The vertical singlet–triplet gap of calicene, by partitioning

Calicene, C₈H₆, has the SMILES C1=CC(=C2C=C2)C=C1, whose order numbers its heavy atoms. It is held planar, with these (y, z) in Å and their images under y → −y: C1 (0.73, −2.14), C2 (1.17, −0.85), C3 (0, 0.02), C4 (0, 1.37), C5 (−0.66, 2.64). Hydrogens lie on the outer bisectors, with C–H = 1.09 Å. Ĥ is the Coulomb Hamiltonian of 8 π electrons (46 more are frozen) in 8 orbitals: π₁² π₂² π₃² π₄² of Hartree–Fock (RHF) in cc-pVDZ, and the 4 virtual π combinations closest to the STO-3G space. Its rounded integrals define a finite-basis problem, not the continuum one. Energies are in mEh, with totals counted from E(RHF) = −306.316 Eh. The Fock levels are π₁ −542 (30% on C4), π₂ −457 (18% each on C1 and C8), π₃ −280 (34% on C3), π₄ −274 (34% each on C2 and C7), π₅ 197 (37% on C4), π₆ 234 (50% each on C5 and C6), π₇ 398 (34% each on C1 and C8) and π₈ 438 (39% on C3). Percentages are uncertified weights of orbitals on atoms and, below, of vectors in excitations i → a of the RHF determinant (only the largest are listed). The active orbitals are then relaxed to minimize the mean energy of the two states below (CASSCF), and keep their names.

Bound G = E(triplet) − E(singlet) between the lowest states of each spin in these orbitals (labels in C₂v), from growing sets of perturbatively selected configurations. Bounds are rounded outwards. Widths are taken from the printed bounds; other table entries, intermediate steps and diagnostics use unrounded values.

As an exception, the bounds on G come from the printed bounds on the two energies. The Ritz bound U is rounded up.

Each set starts from the heaviest configuration in its spin's lowest state, as found by an untimed diagonalization. The kept configurations give a Ritz bound U, with residual r. Replacing Ĥ's block among the others by anything smaller gives a lower bound, as a small Schur complement. Two choices are a flat floor q, and a scaled diagonal U + κ(D − U), with D each configuration's mean energy. The best q and κ are found from that whole block, and proved by Cholesky factorizations. For small r, the scaled bound is usually about U − e₂/κ, where e₂ = Σr²/(D − U) is the second-order correction.

The singlet (900 ¹A₁ states) starts from RHF's occupations. Its largest second-order terms are 8.28 (π₃² → π₅²), 7.67 (π₂ π₄ → π₅ π₇) and 7.12 (π₄² → π₇²). With a residual norm of 253.82 and q = 122, the flat bound is 62.92 − √(59.08² + 253.82²) ≈ −197.7.
kept | ms | U | ‖r‖ | q | flat bound | e₂ | κ | scaled bound | state that limits κ
1 | 240 | 3.9 | 254 | 122 | −197.7 | 77.8 | 0.20 | −177.9 | 29% π₃ π₄ → π₅ π₆
5 | 230 | −18.9 | 221 | 124 | −183.9 | 52.5 | 0.22 | −162.0 | 29% π₃ π₄ → π₅ π₆
20 | 260 | −56.5 | 172 | 125 | −184.4 | 25.6 | 0.26 | −148.0 | 29% π₃ π₄ → π₅ π₆
68 | 250 | −83.1 | 95.2 | 125 | −143.4 | 5.57 | 0.29 | −107.1 | 28% π₃ π₄ → π₅ π₆
175 | 290 | −88.1 | 61.6 | 125 | −141.3 | 2.10 | 0.29 | −97.5 | 28% π₃ π₄ → π₅ π₆
405 | 530 | −90.63 | 16.9 | 416 | −91.34 | 0.133 | 0.44 | −90.98 | 9.4% π₃ π₄² → π₅ π₆ π₇
With 175 kept, the scaled bound is 6.7 under the uncertified −90.781, and the flat one 51. Plain U − e₂ is no bound: with 1 kept it gives −73.9, above that −90.781.

The triplet (1192 ³B₂ states) starts from π₄ → π₅. Left outside is a state that is 61% π₃ → π₆, too low for a useful κ. With a residual norm of 254.05 and q = 81, the flat bound is 111.78 − √(30.78² + 254.05²) ≈ −144.2.
kept | ms | U | ‖r‖ | q | flat bound | e₂ | κ | scaled bound | state that limits κ
1 | 360 | 142.6 | 254 | 81 | −144.2 | – | – | – | 61% π₃ → π₆
7 | 280 | 102.9 | 231 | 81 | −144.9 | – | – | – | 61% π₃ → π₆
23 | 510 | 73.1 | 200 | 81 | −143.4 | 39.5 | 0.02 | −135.7 | 60% π₃ → π₆
83 | 450 | 34.8 | 129 | 81 | −191.4 | 12.0 | 0.12 | −101.4 | 56% π₃ → π₆
224 | 500 | 22.4 | 76.1 | 81 | −171.6 | 3.36 | 0.14 | −36.9 | 54% π₃ → π₆
536 | 940 | 18.3 | 20.4 | 229 | −76.8 | 0.203 | 0.40 | −11.9 | 33% π₂ → π₆
With 224 kept, the scaled bound is 55 under the uncertified 18.066, and the flat one 190. Plain U − e₂ is no bound: with 23 kept it gives 33.6, above that 18.066. The estimate e₂/κ = 0.51 fails in the last row, whose scaled bound is 30 below U. Ignoring the signs outside the kept 224, as Gershgorin's discs do, would cut κ from 0.14 to −1.21.

Factorizations show that no other symmetry of either spin in this space falls below its bound. Row by row, with the better lower bound, G lies in [−148.1, 320.5], [−126.0, 264.9], [−79.2, 221.1], [−18.3, 141.9], [51.2, 119.9] and [78.73, 109.28]. The last is [2.14, 2.98] eV, with a width of 28% of the uncertified |G| = 108.8 mEh. In this space the singlet is lower, as row 5 is the first to show.

Varying C3–C4 (moving its two sides rigidly), with new orbitals and about 45% kept:
C3–C4 | singlet | energy | triplet | energy | G
1.20 Å | ¹A₁, 86% RHF's occupations | [−60.18, −59.90] | ³B₂, 79% π₄ → π₅ | [52.44, 52.80] | [112.34, 112.98]
1.35 Å | ¹A₁, 85% RHF's occupations | [−90.98, −90.63] | ³B₂, 76% π₄ → π₅ | [−11.9, 18.3] | [78.73, 109.28]
1.50 Å | ¹A₁, 84% RHF's occupations | [−70.47, −70.15] | ³B₂, 73% π₃ → π₅ | [2.2, 33.5] | [72.35, 103.97]
1.60 Å | ¹A₁, 83% RHF's occupations | [−43.86, −43.58] | ³A₁, 82% π₄ → π₅ | [50.46, 50.79] | [94.04, 94.65]